Closed-walk bounds for the Γ-matrix Kitaev model on a bond-depleted triangular lattice, K = (1, 1, 1, 1)

Spins 3/2, each with five anticommuting Hermitian matrices Γ that square to 1, sit on an infinite triangular lattice with 2/9 of its bonds removed. Its 2D cell has three sites (A1, A2, B), and B(1,−1) is B shifted by (1,−1) cells. Each cell's seven bonds form four symmetry classes:
class 1, K₁ = 1: A1–B(1,−1), A2–B (making three-site paths)
class 2, K₂ = 1: A1–A2(−1,0) (making dimers)
class 3, K₃ = 1: A1–A2, A1–A2(0,−1) (making chains)
class 4, K₄ = 1: A1–B, A2–B(1,0) (making three-site paths)
A site uses a different Γ for each of its bonds in H = Σ K ΓᵢΓⱼ. Bound the ground-state energy per site, e, without assuming a flux sector.

Bounds are rounded outwards (lower ones down, upper ones up), and any percentage after “over” down. Gaps come from the printed bounds.

Kitaev's mapping turns H into free Majorana fermions with conserved bond signs uᵢⱼ = −uⱼᵢ = ±1. For the best signs, e = −⟨|ε|⟩/2, averaged over the eigenvalues ε of Mᵢⱼ = iKuᵢⱼ. Row sums show |ε| ≤ 5. The moments μₙ = ⟨εⁿ⟩ count closed walks, and odd loops cancel against their reverses. Let w₁, w₂, w₃, w₄, w₅ be the mean product of iu around these loops, from −1 (π flux) to 1:
w₁: A1–A2–B–A2(−1,0), two squares a cell
w₂: A1–A2–A1(1,0)–A2(1,−1)–B(1,−1)–A2(0,−1), two hexagons a cell
w₃: A1–B–A2–A1(1,0)–A2(1,−1)–B(1,−1), two hexagons a cell
w₄: A1–A2–A1(1,0)–A2(1,−1)–A1(1,−1)–A2(0,−1), one hexagon a cell
w₅: A1–A2–B(1,0)–A1(1,0)–A2(1,−1)–B(1,−1), one hexagon a cell
With ΣK² = 5 at A1 and 4 at B,
  μ₂ = 14/3
  μ₄ = 118/3 + (16/3)w₁
  μ₆ = 1172/3 + 112w₁ + 8w₂ + 8w₃ + 4w₄ + 4w₅
  μ₈ = 12614/3 + (5536/3)w₁ + (704/3)w₂ + 224w₃ + 128w₄ + 112w₅ + (832/3)v
where −1 ≤ v ≤ 1 averages the 47 further loops a cell that 8 steps can trace.

Cauchy–Schwarz gives e ≥ −√μ₂/2 ≥ −1.0802. An even polynomial that touches t = |ε| from above at 3/2 and 3 uses more:
  8019 + 6075t² − 432t⁴ + 16t⁶ − 13122t = (2t − 3)²(t − 3)²(99 + 36t + 4t²) ≥ 0.
Averaging gives 13122⟨|ε|⟩ ≤ 76883/3 − 512w₁ + 128w₂ + 128w₃ + 64w₄ + 64w₅, which is at most 79571/3, at w₁ = −1, w₂ = 1, w₃ = 1, w₄ = 1 and w₅ = 1. So e ≥ −79571/78732 > −1.0107.

For a trial sector, take u = 1 along each bond as listed, but −1 on A1–A2(−1,0), A2(0,1)–B(0,1) and A1(0,1)–B(0,1), repeated by (1,0) and (1,−2). Then w₁ = −1, w₂ = 1, w₃ = 1, w₄ = −1 and w₅ = 1, and this sector has μ₄ = 34 and μ₆ = 884/3. Hölder's inequality gives e ≤ −√(μ₂³/μ₄)/2 ≤ −0.8644, and polynomials under |ε| of degree 8 and 60 give −0.9789 and −0.9999. An uncertified band sum is −0.9999.

Any even polynomial above |ε| on [0, 5] bounds e from below once every loop is given its worst flux. A linear program picks one of each degree, and Sturm's theorem checks it. The last two columns describe the uncertified optimum, and like the gap they use the loop relations.
degree | loop types | e ≥ | with loop relations | relative gap to −0.9999 | touches at t | w₁, w₂, w₃, w₄
2 | 0 | −1.0802 | −1.0802 | 8.0% | 2.2 | –
4 | 1 | −1.0511 | −1.0511 | 5.1% | 2.0, 5.0 | −1
6 | 5 | −1.0104 | −1.0054 | 0.55% | 1.4, 3.0 | −1, 1, 1, −1
8 | 31 | −1.0104 | −1.0045 | 0.46% | 1.4, 3.0, 5.0 | −1, 1, 1, −1
10 | 138 | −1.0104 | −1.0008 | 0.090% | 1.2, 2.1, 3.1 | −0.99, 1.00, 1.00, −0.99
Loops of types 1 and 2 merge into one of type 4, whose sign is their product. That relation requires −w₁ + w₂ + w₄ ≤ 1. Without the relations, the optimum at degree 6 has w₁ = −1, w₂ = 1 and w₄ = 1, which makes the left side 3.

The best lower bound is the table's entry for degree 10 with loop relations, from a separate polynomial that isn't printed. So −1.0008 ≤ e ≤ −0.9999. At degree 10 with the loop relations, w₁ ≥ −0.93 would force e ≥ −0.9996, so over 96% of those squares have π flux; and w₂ ≤ 0.86 would force e ≥ −0.9997, so over 93% of those hexagons have zero flux; and w₃ ≤ 0.9 would force e ≥ −0.9998, so over 95% of those hexagons have zero flux. Only w₁, w₂ and w₃ were tested in this way.